Heisenberg triangular-lattice fragment of six spins with a staggered mode

With Pauli matrices X, Y, Z, and no cut-off on the quanta, whose energy is the unit,
H = h + a†a + gV(a + a†), g = 0.4,
h = X₁X₂ + Y₁Y₂ + Z₁Z₂ + X₂X₃ + Y₂Y₃ + Z₂Z₃ + X₂X₄ + Y₂Y₄ + Z₂Z₄ + X₃X₄ + Y₃Y₄ + Z₃Z₄ + X₃X₅ + Y₃Y₅ + Z₃Z₅ + X₃X₆ + Y₃Y₆ + Z₃Z₆ + X₄X₅ + Y₄Y₅ + Z₄Z₅ + X₅X₆ + Y₅Y₆ + Z₅Z₆,
V = Z₁ − Z₂ + Z₃ + Z₄ − Z₅ − Z₆.
Enclose the lowest energy E.

Bounds are rounded outwards (lower ones down, upper ones up). Gaps come from the printed numbers.

h has the lowest level −10.312. With |A|² = A†A, dropping |a + gV|² leaves h − 0.16V² ≥ −12.924, where
V² = 6 − 2(Z₁Z₂ − Z₁Z₃ − Z₁Z₄ + Z₁Z₅ + Z₁Z₆ + Z₂Z₃ + Z₂Z₄ − Z₂Z₅ − Z₂Z₆ − Z₃Z₄ + Z₃Z₅ + Z₃Z₆ + Z₄Z₅ + Z₄Z₆ − Z₅Z₆).
The bound ignores the commutators
C = [h, V] = 4i(X₁Y₂ − Y₁X₂ − X₂Y₃ + Y₂X₃ − X₂Y₄ + Y₂X₄ + X₃Y₅ − Y₃X₅ + X₃Y₆ − Y₃X₆ + X₄Y₅ − Y₄X₅),
D = [V, C] = −16(X₁X₂ + Y₁Y₂ + X₂X₃ + Y₂Y₃ + X₂X₄ + Y₂Y₄ + X₃X₅ + Y₃Y₅ + X₃X₆ + Y₃Y₆ + X₄X₅ + Y₄Y₅),
C†C = 192 − 32(Z₁Z₂ − X₁X₃ − Y₁Y₃ − X₁X₄ − Y₁Y₄ + Z₂Z₃ + Z₂Z₄ − X₂X₆ − Y₂Y₆ + Z₃Z₅ + Z₃Z₆ + Z₄Z₅ − X₅X₆ − Y₅Y₆) + 64(X₂X₅ + Y₂Y₅ + X₃X₄ + Y₃Y₄) + 32(X₁Y₂X₃Y₅ − X₁Y₂Y₃X₅ − Y₁X₂X₃Y₅ + Y₁X₂Y₃X₅ + X₁Y₂X₃Y₆ − X₁Y₂Y₃X₆ − Y₁X₂X₃Y₆ + Y₁X₂Y₃X₆ + X₁Y₂X₄Y₅ − X₁Y₂Y₄X₅ − Y₁X₂X₄Y₅ + Y₁X₂Y₄X₅ − X₂X₃Y₄Y₅ − X₂Y₃X₄Y₅ − Y₂X₃Y₄X₅ − Y₂Y₃X₄X₅ − X₂X₃Y₄Y₆ + X₂Y₃Y₄X₆ + Y₂X₃X₄Y₆ − Y₂Y₃X₄X₆ + X₃X₄Y₅Y₆ − X₃Y₄X₅Y₆ − Y₃X₄Y₅X₆ + Y₃Y₄X₅X₆) + 64(X₂Y₃Y₄X₅ + Y₂X₃X₄Y₅).

Eigenstates have ⟨[H, Va]⟩ = ⟨(C − V)a − gV²⟩ = 0. Adding cg times this and its adjoint turns the square into |a + g(1 − c)V − gcC|², and leaves h − g²[(1 + c²)V² − c(1 − c)D + c²C†C]. Its lowest level, a lower bound on E for any c, is at least −12.565 at c = 0.03, −12.389 at 0.05, −12.179 at 0.1, −12.724 at 0.15 and −14.263 at 0.2 (near the best of eleven values tried, 10 ms in all). For c = 0.1 the operator is
h − 0.1616V² + 0.0144D − 0.0016C†C.

The adiabatic bound works with the coordinate q = (a + a†)/2 instead. The zero-point energy of an oscillator of frequency κ gives a†a ≥ (1 − κ²)q² − (1 − κ)/2, and what is left can be minimized at each q. The lowest level of h + 0.8qV is concave in q, so it lies above its chords, and its slope is at most 4.8 in size. At q = 0, ±0.4, …, ±2.8 it is at least −10.313, −10.622, −11.485, −12.734, −14.205, −15.804, −17.481, −19.209. With κ = 0.05 the worst piece is −7.419 − 4.1925q + 0.9975q² − 0.475, at q ≈ 2.102, so E ≥ −12.300. A finer and wider grid gives −12.294 at κ = 0.05, and a coherent state at q = 2.1 gives E ≤ −11.806.

Ritz gives −10.680 with 1 quantum, −10.910 with 2, −11.338 with 4, −11.786 with 8 and −11.868628 with 16. From below, E ≥ x if every 64×64 pivot Fₙ = h + n − x − (n + 1)g²VFₙ₊₁⁻¹V is positive, where a completed square shows Fₙ ≥ n/2 for large n. With that and Ritz at 38 quanta, E is in [−11.8686928, −11.8686927] (0.1 s). Relative to the shift from h's level (≈ 1.56) the gaps are 68% (square), 20% (commutator) and 27% (adiabatic).

uncertified means | h | V² | D | C†C
lowest level at c = 0 | −9.15 | 23.58 | 86.68 | 232.33
at c = 0.1 | −8.52 | 26.78 | 73.85 | 249.05
Ritz state, with ⟨a†a⟩ ≈ 4.1 | −7.66 | 28.99 | 64.29 | 357.91

As g varies, with the lower bounds on the left:
g | square | commutator (c) | adiabatic (κ) | E | coherent state
0.1 | −10.414 | −10.363 (0.15) | −10.348 (0.93) | [−10.336, −10.335] | −10.312
0.2 | −10.757 | −10.535 (0.15) | −10.463 (0.7) | [−10.419, −10.418] | −10.312
0.3 | −11.494 | −10.970 (0.15) | −10.794 (0.2) | [−10.652, −10.651] | −10.354
0.4 | −12.924 | −12.179 (0.1) | −12.294 (0.05) | [−11.869, −11.868] | −11.806
0.6 | −18.687 | −18.160 (0.05) | −18.566 (0) | [−18.081, −18.080] | −18.065
0.8 | −28.087 | −27.760 (0.03) | −28.221 (0) | [−27.727, −27.726] | −27.720